An off-centre donor in a parabolic well and a perpendicular magnetic field

The confinement has ω_z = 0.1, and B = 1 lies along z. In effective atomic units and without spin, H = ½(p + A)² + 0.005(z − 0.5)² − 1/r, with A = (−½y, ½x, 0). Enclose E, the lowest level with L_z = m = −2, in the 3D continuum.

Bounds, including intermediate ones, are rounded outwards (lower ones down, upper ones up). Gaps and percentages come from the printed numbers.

In this sector H = H₀ − 1/r with H₀ = ½p² + 0.125ρ² + 0.005z² − 0.005z − 0.99875, where ρ² = x² + y². Its transverse frequency is 0.5. Its spectrum in the sector starts at E₀ = 3·0.5 + 0.5·0.1 − 1 = 0.55.

Dropping the harmonic terms leaves the Coulomb level n = 3, so E ≥ −1/18 − 1. By the diamagnetic inequality, 0.46(p + A)² − 1/r ≥ −0.5/0.92. The rest of H is at least 0.0541, so E ≥ −0.4894. The tangent 0.125ρ² ≥ 0.927 − 1.71875/ρ² turns |m| = 2 into 0.75 and n into 1.75, so dropping the well in z, E ≥ −0.2363. Giving 0.12p² to the attraction puts its level n = 3 at −(1/18)/0.24. Then H₀ − 0.12p² starts at 1.55·√0.76 − 1 ≥ 0.3512. Together, E ≥ 0.1197. From above, the trial function r² e^(−λr) with nℓ = 3d has ⟨H⟩ = 0.5λ² − (1/3)λ − 0.99875 + 1.51/λ², and λ = 1.4 gives E ≤ 0.2850.

To prove E ≥ ε, show that H − ε has no negative eigenvalue. For a share t of the kinetic energy, write H − ε = [t(p² + λ²)/2 − 1/r] + W. The bracket is diagonal in the Sturmians, which are Coulomb functions with the common exponent λ and ⟨1/r⟩ = 1. Its entries are tλn − 1, with n = radial nodes + ℓ + 1, so only the first few are negative. If W ≥ 0, then W ≥ WP(PWP)⁻¹PW for any projector P (Aronszajn), and with P on a few Sturmians that leaves a finite matrix. For one function φ, with w = ⟨s, Wφ⟩ on each Sturmian s, the determinant changes sign, so that one negative eigenvalue is lifted, if ⟨φ, Wφ⟩ + Σw²/(tλn − 1) < 0. Sturmians left out of a table have w = 0.

Take t = 0.209, λ = 1.5 and ε = 0.143. Then H₀ − 0.1045p² starts at 1.55·√0.791 − 1 ≥ 0.37854. That is at least ε + tλ²/2 = 0.378125, so W ≥ 0. For the single Sturmian φ with nℓ = 3d,
  Wφ = [3.5595/r − 2.26675 + 0.125ρ² + 0.005z² − 0.005z]φ.
The table has each operator's element between s and φ at λ = 1. By scaling, w is their sum with the weights −2.26675/1.5 ≈ −1.51117, 0.125/1.5³ ≈ 0.0370370, 0.005/1.5³ ≈ 0.00148148 and −0.005/1.5² ≈ −0.00222222, plus 3.5595 for s = φ.
s (nℓ) | overlap | ρ² | z² | z | w | tλn − 1 | w²/(tλn − 1)
3d | 3 | 36 | 6 | 0 | 0.3682 | −0.0595 | −2.279
4d | −√6/2 | −18√6 | −3√6 | 0 | 0.2069 | 0.254 | 0.1685
4f | 0 | 0 | 0 | 2√6 | −0.01089 | 0.254 | 4.7e-4
5d | 0 | 36√21/7 | 6√21/7 | 0 | 0.8787 | 0.5675 | 1.361
5f | 0 | 0 | 0 | −√3 | 0.003849 | 0.5675 | 2.6e-5
5g | 0 | −30√7/7 | 30√7/7 | 0 | −0.4032 | 0.5675 | 0.2865
6d | 0 | −9√14/7 | −3√14/14 | 0 | −0.1794 | 0.881 | 0.03653
6g | 0 | 3√70/7 | −3√70/7 | 0 | 0.1275 | 0.881 | 0.01845
The last column and ⟨φ, Wφ⟩ = 0.3682 add up to −0.039 < 0. That lifts the bracket's only negative entry, so E ≥ 0.143.

Now P takes all Sturmians with n ≤ N. The upper bound is Rayleigh–Ritz's in the same shells, with its own λ, and both are checked in interval arithmetic.
N | functions | λ | t | lower | upper | gap/binding | seconds, given λ
3 | 1 | 1.6 | 0.194 | 0.143 | 0.29 | 0.38 | 0.01
4 | 3 | 2 | 0.143 | 0.148 | 0.220 | 0.18 | 0.01
5 | 6 | 1.6 | 0.189 | 0.1539 | 0.179 | 0.064 | 0.01
7 | 15 | 2.5 | 0.1 | 0.1578 | 0.1636 | 0.015 | 0.01
9 | 28 | 2.5 | 0.0995 | 0.15990 | 0.16085 | 0.0024 | 0.02
12 | 55 | 2.5 | 0.0994 | 0.160277 | 0.160349 | 1.8e-4 | 0.03
16 | 105 | 2.5 | 0.0994 | 0.16030442 | 0.16030607 | 4.2e-6 | 0.08
22 | 210 | 2.5 | 0.0994 | 0.160305166 | 0.160305192 | 6.7e-8 | 0.2
The binding energy obeys 0.389694808 ≤ E₀ − E ≤ 0.389694834, and relative gaps use its lower end. The earlier lower bounds fall short of the best upper one by 312% (free atom), 167% (diamagnetic inequality), 102% (tangent), 10% (shared kinetic energy) and 4.4% (one-function projection).

Keeping only the lowest angular momenta, at N = 12 and the same λ, with t searched afresh:
max ℓ | its weight in ψ at N = 22 (uncertified) | lower | upper
2 | 0.9202 | 0.1521 | 0.201
3 | 8.9e-4 | 0.1524 | 0.201
4 | 0.0702 | 0.1592 | 0.1670
5 | 2.3e-4 | 0.1592 | 0.1669
6 | 0.0074 | 0.16012 | 0.1615

The best Ritz function's moments (uncertified), with the first trial's in brackets, are ⟨1/r⟩ ≈ 0.420 (0.467), ⟨ρ²⟩ ≈ 5.39 (6.12), ⟨z²⟩ ≈ 2.27 (1.02) and ⟨z⟩ ≈ 0.103 (0).

Other levels, bounded the same way:
sector | level | lower | upper | level − E ≥ | ≤
m = 0 | 1 | −0.32629 | −0.32627 | −0.48660 | −0.48657
m = −1 | 1 | 0.05329 | 0.05330 | −0.10702 | −0.10700
m = −3 | 1 | 0.21600 | 0.21601 | 0.05569 | 0.05571

Varying a factor on the confining frequencies:
factor | E₀ | binding at least | at most
0.3 | 0.515 | 0.36670 | 0.36672
0.7 | 0.535 | 0.38114 | 0.38115
1 | 0.55 | 0.38969 | 0.38970
1.4 | 0.57 | 0.39885 | 0.39886